Temple's bound for the bare nuclei of B₂H₂ with one electron, B₂H₂¹¹⁺

Nuclei 1–4, of charges 1, 5, 5, 1, are fixed on the z axis at 0, 2.2, 5.05 and 7.25. An electron in ℝ³, at distances r₁, …, r₄ from them, has H = −½Δ − 1/r₁ − 5/r₂ − 5/r₃ − 1/r₄ in atomic units. We enclose its ground energy E from a trial function's mean ⟨H⟩ and variance σ².

Bounds are rounded outwards (lower ones down, upper ones up), and gaps come from the printed numbers. Each basis's ⟨H⟩ and Eckart's numerator are rounded up, and ρ and Eckart's denominator down.

The point group D∞h makes the sites within {1,4} and {2,3} equivalent. The distances, which the sums use unrounded, are
site | to 1 | to 2 | to 3 | to 4 | others' charge/distance, summed | ⟨H⟩ in its 1s orbital
1 | 0 | 2.2 | 5.05 | 7.25 | 3.40 | −3.81
2 | 2.2 | 0 | 2.85 | 5.05 | 2.41 | −14.9

The ground state has no node, so the group leaves it unchanged, and all trial functions below are invariant too. If ρ is at most the next level of that symmetry, then ⟨(H−E)(H−ρ)⟩ ≥ 0, so E ≥ ⟨H⟩ − σ²/(ρ − ⟨H⟩) once ⟨H⟩ < ρ. Birman–Schwinger with N Sturmian shells on each of the 4 sites and a bounded tail certifies these floors under the first three such levels:
N | lowest | second | third | time
2 | −26.9 | −11.7 | −11.7 | 10 ms
4 | −20.5 | −7.72 | −7.67 | 10 ms
6 | −18.1 | −6.77 | −6.34 | 20 ms
8 | −16.8 | −6.50 | −5.84 | 20 ms
12 | −15.7 | −6.32 | −5.54 | 50 ms
20 | −15.14 | −6.240 | −5.401 | 0.2 s
So take ρ = −6.24.

As a first trial function u, add up
3e^(−2.5rᵢ²) + 10e^(−12rᵢ²) + 8e^(−80rᵢ²) for i = 2,3.
With T = −½Δ and V = T − H, normalized u has ⟨T⟩ = 11.60, ⟨V⟩ = 26.37, ‖Tu‖² = 533, 2⟨Tu,Vu⟩ = 1413 and ⟨V²⟩ = 1234. So ⟨H⟩ is in [−14.78, −14.77] and σ² = ‖Hu‖² − ⟨H⟩² ≈ 533 − 1413 + 1234 − 218, from unrounded integrals, is at most 136, which gives E ≥ −14.78 − 136/8.53 ≥ −30.8.

Now give each site Gaussians with exponents 0.6×2.5ʲ, j = 0–31 for s, 1–10 for p, 1–6 for d and 2–4 for f, and keep their combinations of that symmetry; the interval integrals take 1.9 s. Temple uses the Ritz vector, and Lehmann's bound is Temple's maximized over the basis, which grows in j or in angular momentum, whichever gives the smaller σ². The split is the percentage of σ² within 0.025 of a site, from 0.025 to 0.25, and beyond 0.25 (uncertified).
basis | size | ⟨H⟩ | σ² ≤ | split | Temple | Lehmann | its gap/(−E)
s, j≤3 | 8 | −13.78 | 158 | 41/52/7 | −34.8 | −19.2 | 36%
s, j≤6 | 14 | −14.87 | 114 | 88/12/<1 | −28.1 | −18.6 | 25%
s, j≤10 | 22 | −14.90 | 22.8 | 100/<1/<1 | −17.6 | −16.6 | 11%
s, j≤15 | 32 | −14.907 | 2.39 | 100/<1/<1 | −15.19 | −15.17 | 1.8%
s, j≤20 | 42 | −14.9070 | 0.253 | 96/<1/4 | −14.937 | −14.936 | 0.19%
s, j≤25 | 52 | −14.90708 | 0.0352 | 70/3/27 | −14.9112 | −14.9111 | 0.027%
s, j≤31 | 64 | −14.90708 | 0.0124 | 13/9/78 | −14.9086 | −14.9085 | 0.0095%
sp, j≤31 | 84 | −14.907819 | 0.00435 | 38/7/55 | −14.90833 | −14.90830 | 0.0032%
spd, j≤31 | 96 | −14.907876 | 0.00349 | 48/9/43 | −14.90828 | −14.90827 | 0.0026%
spdf, j≤31 | 102 | −14.907876 | 0.00349 | 48/9/43 | −14.90828 | −14.90827 | 0.0026%
In the last row Temple's bound is 0.00349/8.67 ≈ 0.00040 under ⟨H⟩, and beats the Sturmian floor −15.14.

Raising the top exponent from 5722 to 558794 divides σ² by 9.5 and lifts Temple's bound by 2.4, while the unrounded ⟨H⟩ moves by 0.0002. A missing cusp costs variance in proportion to (charge × ψ)² at the site. The best ψ has |ψ| = 0.00011 at {1,4} and |ψ| = 4.5 at {2,3}, which, counting every site, predicts shares of <1% and 100%; within 0.025 of the sites, the row s, j≤15 has <1% and 100%. In the row s, j≤3, Lehmann's vector cuts Temple's error, measured from −14.907876, 4.6-fold although only 26% of it is the wanted state; 37% is the last row's second Ritz state, at −6.07.

Leaving out some of the 102 functions moves the two unrounded bounds as follows:
left out | ⟨H⟩ rises by | Lehmann falls by
j>10 | 0.00015 | 1.4
exponents up to 1.5 | 0.023 | 0.0082
p | 0.00072 | 0.00019
d | 5.7×10⁻⁵ | 3.7×10⁻⁵
f | 5.0×10⁻⁷ | 5.2×10⁻⁷
those on {1,4} | 5.6×10⁻⁷ | 5.0×10⁻⁷
those on {2,3} | 11 | no bound is left

With ρ = −11.7 from N = 2, Temple's last gap would be 0.0011 in place of 0.00040. Lehmann's method with two levels under ρ = −5.41 gives E ≥ −14.90823. Its floor for the second level of this symmetry is no better than the Sturmian one, which, with the second Ritz value, puts that level in [−6.24, −6.07], which is [8.66, 8.84] above E. By Eckart's inequality, at most (⟨H⟩ − E)/(ρ − E) ≤ 0.00036/8.66 ≤ 4.2×10⁻⁵ of the last Ritz vector's squared norm lies outside the true state. Altogether −14.90823 ≤ E ≤ −14.907876.